Handy–Bessis bounds for a superconducting island with Josephson energy −8 cos φ − cos 2φ + 0.6 cos 3φ + 4 cos 4φ

A superconducting island has H = 4n² + V in units of its charging energy e²/2C, with V = −8 cos φ − cos 2φ + 0.6 cos 3φ + 4 cos 4φ. The phase φ has period 2π, and n = −i d/dφ counts Cooper pairs, with no cut-off. Bound the lowest level, E₀.

Bounds, including derived ones, are rounded outwards (lower ones down, upper ones up). Widths come from the printed numbers.

The lowest state has no node, so cₜ = ∫ψ cos tφ dφ are the moments of a positive measure. For a test function h, (H − E)h = R with
  R = −4h″ + (−8 cos φ − cos 2φ + 0.6 cos 3φ + 4 cos 4φ − E)h.
At E = E₀, ∫Rψ dφ = 0. Taking h = cos tφ gives
  2cₜ₊₄ + 0.3cₜ₊₃ − 0.5cₜ₊₂ − 4cₜ₊₁ + [4t² − E]cₜ − 4cₜ₋₁ − 0.5cₜ₋₂ + 0.3cₜ₋₃ + 2cₜ₋₄ = 0
With c₀ = 1, in terms of E, c₁, c₂ and c₃,
  c₄ = 0.25E + 2c₁ + 0.25c₂ − 0.15c₃
  c₅ = (800 − 15E − 820c₁ + 200Ec₁ + 725c₂ − 291c₃)/400
  c₆ = (−400 + 545E + 21260c₁ − 600Ec₁ − 73675c₂ + 4000Ec₂ + 16573c₃)/8000
  c₇ = (57200 + 76865E + 374220c₁ + 21800Ec₁ + 693525c₂ − 12000Ec₂ − 3006819c₃ + 80000Ec₃)/160000
  c₈ = (9388400 − 26016095E + 400000E² − 217396660c₁ + 6274600Ec₁ − 22648075c₂ + 836000Ec₂ + 27781757c₃ − 480000Ec₃)/3200000

Their Toeplitz matrix must be positive. Where that fails, some h has R > 0, which the integral above forbids at E₀. At E = −6,
  h = 12 + 6 cos φ + 2 cos 2φ − cos 4φ
  h″ = −6 cos φ − 8 cos 2φ + 16 cos 4φ
  R = 45 − 46.7 cos φ + 14.3 cos 2φ + 12.2 cos 3φ − 21.2 cos 4φ + 16.6 cos 5φ + 4.5 cos 6φ − 0.3 cos 7φ − 2 cos 8φ
R is positive, with minimum 3.0 at φ ≈ ±1.57. As h > 0 too, the local energy E + R/h exceeds E, and E₀ > −6 (Barta).
At E = −4.67,
  h = 1233.5 + 1325 cos φ + 265 cos 2φ − 50 cos 3φ − 80 cos 4φ − 30 cos 5φ − 4 cos 6φ + cos 8φ
  h″ = −1325 cos φ − 1060 cos 2φ + 450 cos 3φ + 1280 cos 4φ + 750 cos 5φ + 144 cos 6φ − 64 cos 8φ
  R = 152.945 − 182.25 cos φ + 94.55 cos 2φ − 32.1 cos 3φ + 29.4 cos 4φ − 49.3 cos 5φ + 79.82 cos 6φ − 97 cos 7φ + 93.67 cos 8φ − 65.2 cos 9φ − 8.5 cos 10φ + 0.3 cos 11φ + 2 cos 12φ
R is positive, with minimum 2.4 at φ ≈ ±1.27. Also h > 0, so E₀ > −4.67.
At E = −2,
  h = −10 − 20 cos φ − 3 cos 2φ + cos 4φ
  h″ = 20 cos φ + 12 cos 2φ − 16 cos 4φ
  R = 63.5 − 18.6 cos φ + 23.5 cos 2φ − 28 cos 3φ + 21.5 cos 4φ − 44.9 cos 5φ − 6.5 cos 6φ + 0.3 cos 7φ + 2 cos 8φ
R is positive, with minimum 5.4 at φ ≈ ±2.36. Here h changes sign at φ ≈ ±1.99. Kept only where h < 0, so that hR < 0, the test function is a trial state of energy below E, so E₀ < −2.
At E = −4.6,
  h = −1197 − 1345 cos φ − 260 cos 2φ + 50 cos 3φ + 78 cos 4φ + 30 cos 5φ + 4 cos 6φ − cos 8φ
  h″ = 1345 cos φ + 1040 cos 2φ − 450 cos 3φ − 1248 cos 4φ − 750 cos 5φ − 144 cos 6φ + 64 cos 8φ
  R = 174.8 − 198.1 cos φ + 75.5 cos 2φ + 8.5 cos 3φ − 34.7 cos 4φ + 16.7 cos 5φ − 69.1 cos 6φ + 96.4 cos 7φ − 97.6 cos 8φ + 65.2 cos 9φ + 8.5 cos 10φ − 0.3 cos 11φ − 2 cos 12φ
R is positive, with minimum 7.7 at φ ≈ ±0.999. Here h < 0, so the local energy E + R/h is below E, and E₀ < −4.6.
The table has the best bounds found as more moments are used, each with an exactly checked h. Diagonalization guides the search for E. The interval's width is relative to the first excitation energy, E₁ − E₀ ≈ 7.01.

moments up to | largest parity block | E₀ | width | seconds
harmonic 4 | 3 | [−10.4, 10.5] | 3.0 | 0.04
harmonic 6 | 4 | [−8.5, −0.6] | 1.1 | 0.04
harmonic 8 | 5 | [−5.7, −2.8] | 0.41 | 0.04
harmonic 10 | 6 | [−4.77, −4.51] | 0.037 | 0.05
harmonic 12 | 7 | [−4.664, −4.613] | 0.0073 | 0.05
harmonic 14 | 8 | [−4.6393, −4.6371] | 3.1×10⁻⁴ | 0.06
harmonic 16 | 9 | [−4.63838, −4.63806] | 4.6×10⁻⁵ | 0.08
harmonic 20 | 11 | [−4.63822227, −4.63822134] | 1.3×10⁻⁷ | 0.1

E₀ is concave in the coefficient of cos 3φ in V, with slope ⟨cos 3φ⟩. The same method gives E₀ ≥ −4.6436357 at 0.4 and E₀ ≥ −4.6340586 at 0.8. The chords to E₀ ≤ −4.63822134 at 0.6 put ⟨cos 3φ⟩ in [0.0208, 0.0271], and diagonalization gives 0.0239.

Perturbation theory about the free island multiplies its lowest state by 1 + h₁ + h₂ + …, with
  h₁ = (480 cos φ + 15 cos 2φ − 4 cos 3φ − 15 cos 4φ)/240
Its partial sums, of the terms as rounded, compare with the best bounds on E₀ as follows.

order | energy term | sum | (sum − nearer bound)/(E₁ − E₀)
0 and 1 | 0 | 0 | 0.66
2 | −6529/800 ≈ −8.16 | −8.16 | −0.50
3 | −3953/2560 ≈ −1.54 | −9.70 | −0.72
4 | ≈ 14.32 | 4.62 | 1.3
5 | ≈ 8.26 | 12.88 | 2.5
6 | ≈ −51.97 | −39.09 | −4.9

Let E* be the lowest level for V = −8 cos φ − 0.5 cos 2φ + 0.6 cos 3φ + 4 cos 4φ. With test functions h,
  R = −4h″ + (−8 cos φ − 0.5 cos 2φ + 0.6 cos 3φ + 4 cos 4φ − E)h
  2cₜ₊₄ + 0.3cₜ₊₃ − 0.25cₜ₊₂ − 4cₜ₊₁ + [4t² − E]cₜ − 4cₜ₋₁ − 0.25cₜ₋₂ + 0.3cₜ₋₃ + 2cₜ₋₄ = 0
  c₄ = 0.25E + 2c₁ + 0.125c₂ − 0.15c₃
  c₅ = (1600 − 30E − 1740c₁ + 400Ec₁ + 1465c₂ − 682c₃)/800
  c₆ = (−2800 + 590E + 38820c₁ − 1200Ec₁ − 148145c₂ + 8000Ec₂ + 33746c₃)/16000
At E = −4.7,
  h = 2000 + 2000 cos φ + 350 cos 2φ − 90 cos 3φ − 130 cos 4φ − 50 cos 5φ − cos 6φ
  h″ = −2000 cos φ − 1400 cos 2φ + 810 cos 3φ + 2080 cos 4φ + 1250 cos 5φ + 36 cos 6φ
  R = 1025.5 − 691.5 cos φ − 79.5 cos 2φ + 169.2 cos 3φ + 141.75 cos 4φ − 583.5 cos 5φ + 756.8 cos 6φ − 202.5 cos 7φ − 274.75 cos 8φ − 100.3 cos 9φ − 2 cos 10φ
R is positive, with minimum 67 at φ ≈ ±1.49. Also h > 0, so E* > −4.7.
At E = −4.3,
  h = −1342 − 1600 cos φ − 270 cos 2φ + 70 cos 3φ + 90 cos 4φ + 40 cos 5φ + cos 6φ
  h″ = 1600 cos φ + 1080 cos 2φ − 630 cos 3φ − 1440 cos 4φ − 1000 cos 5φ − 36 cos 6φ
  R = 897.9 − 915.5 cos φ + 281.5 cos 2φ − 73.9 cos 3φ − 73.75 cos 4φ + 509.5 cos 5φ − 553.2 cos 6φ + 153 cos 7φ + 191.75 cos 8φ + 80.3 cos 9φ + 2 cos 10φ
R is positive, with minimum 7.1 at φ ≈ ±0.373. Here h < 0, so the local energy E + R/h is below E, and E* < −4.3.
Moments up to harmonic 20 put E* in [−4.49350983, −4.49350891], and E* − E₀ in [0.14471151, 0.14471336].